Nine impenetrable particles of unequal masses

Point particles of masses 2, 2, 3, 2, 3, 3, 3, 3 and 2 keep that order in a hard box of length 1. H = −Σ(1/mᵢ)∂ᵢ², and ψ vanishes at every contact, so this is a billiard in a 9-simplex. Bound its ground energy E, in units of π².

Bounds are rounded outwards (lower ones down, upper ones up). Percentages come from the printed bounds.

Equal masses m are free fermions with E = 285/m, and adding mass lowers E, so 95 ≤ E ≤ 285/2.

Let s₀, …, s₉ be the gaps. Their product φ is positive, and its local energy Hφ/φ, whose minimum is a lower bound (Barta), is 1/(s₀s₁) + 1/(s₁s₂) + 2/(3s₂s₃) + 1/(s₃s₄) + 2/(3s₄s₅) + 2/(3s₅s₆) + 2/(3s₆s₇) + 2/(3s₇s₈) + 1/(s₈s₉). Apply AM–GM with the weights (8, 6, 5, 6, 5, 5, 5, 4, 8)/52. The resulting monomial is least at s = (8, 14, 11, 11, 11, 10, 10, 9, 12, 8)/104, so π²E ≥ 8×52³/(8¹⁶·9⁹·10²⁰·11³³·12²⁸·14¹⁴·15²⁰·16¹⁶)^(1/52), or E ≥ 71.73.

Dropping the kinetic energy of every (k + 1)-th particle turns it into a wall that may stand anywhere. A block between walls costs e/length², and by Hölder the blocks together cost at least (Σ∛e)³. Unequal blocks are triangles and tetrahedra, certified by finite elements. Their e and all cube roots are rounded down.

k | frozen particles | blocks' masses and e | cost
1 | 1, 3, 5, 7, 9 | (2) 1/2; (2) 1/2; (3) 1/3; (3) 1/3 | (0.793 + 0.793 + 0.693 + 0.693)³ ≥ 26.25
1 | 2, 4, 6, 8 | (2) 1/2; (3) 1/3; (3) 1/3; (3) 1/3; (2) 1/2 | (0.793 + 0.693 + 0.693 + 0.693 + 0.793)³ ≥ 49.22
2 | 1, 4, 7 | (2, 3) 2.062; (3, 3) 5/3; (3, 2) 2.062 | (1.272 + 1.185 + 1.272)³ ≥ 51.85
2 | 2, 5, 8 | (2) 1/2; (3, 2) 2.062; (3, 3) 5/3; (2) 1/2 | (0.793 + 1.272 + 1.185 + 0.793)³ ≥ 66.08
2 | 3, 6, 9 | (2, 2) 5/2; (2, 3) 2.062; (3, 3) 5/3 | (1.357 + 1.272 + 1.185)³ ≥ 55.48
3 | 1, 5, 9 | (2, 3, 2) 6.265; (3, 3, 3) 14/3 | (1.843 + 1.671)³ ≥ 43.39
3 | 2, 6 | (2) 1/2; (3, 2, 3) 5.325; (3, 3, 2) 5.427 | (0.793 + 1.746 + 1.757)³ ≥ 79.28
3 | 3, 7 | (2, 2) 5/2; (2, 3, 3) 5.427; (3, 2) 2.062 | (1.357 + 1.757 + 1.272)³ ≥ 84.37
3 | 4, 8 | (2, 2, 3) 6.125; (3, 3, 3) 14/3; (2) 1/2 | (1.829 + 1.671 + 0.793)³ ≥ 79.11

Each particle moves in k of its k + 1 rows, so E ≥ 26.25 + 49.22 ≥ 75.47, E ≥ (51.85 + 66.08 + 55.48)/2 ≥ 86.70 and E ≥ (43.39 + 79.28 + 84.37 + 79.11)/3 ≥ 95.38. From above, try Πsᵃ, with a power a for each gap.

gap | adjacent Σ1/m | a | Σ(1/m)/(2a − 1) | mean s
s₀ | 1/2 | 5/4 | 1/3 | 3.5/39 = 0.090
s₁ | 1/2 + 1/2 = 1 | 3/2 | 1/2 | 4/39 = 0.103
s₂ | 1/2 + 1/3 = 5/6 | 3/2 | 5/12 | 4/39 = 0.103
s₃ | 1/3 + 1/2 = 5/6 | 3/2 | 5/12 | 4/39 = 0.103
s₄ | 1/2 + 1/3 = 5/6 | 3/2 | 5/12 | 4/39 = 0.103
s₅ | 1/3 + 1/3 = 2/3 | 3/2 | 1/3 | 4/39 = 0.103
s₆ | 1/3 + 1/3 = 2/3 | 3/2 | 1/3 | 4/39 = 0.103
s₇ | 1/3 + 1/3 = 2/3 | 3/2 | 1/3 | 4/39 = 0.103
s₈ | 1/3 + 1/2 = 5/6 | 3/2 | 5/12 | 4/39 = 0.103
s₉ | 1/2 | 5/4 | 1/3 | 3.5/39 = 0.090

With Σ(2a + 1) = 39 and the fourth column's sum, Dirichlet's integral gives π²E ≤ 38×37×(23/6)/4. A polynomial factor improves on it:

degree | terms | E ≤ | excess over 95.38 | time
0 | 1 | 136.6 | 43% | 8 ms
1 | 10 | 135.5 | 42% | 8 ms
2 | 55 | 125.6 | 32% | 10 ms
3 | 220 | 123.5 | 29% | 0.1 s

So 95.38 ≤ E ≤ 123.5, where the lower bound is that of k = 3. The last trial state has the mean gaps (0.088, 0.111, 0.106, 0.106, 0.105, 0.098, 0.098, 0.098, 0.103, 0.087).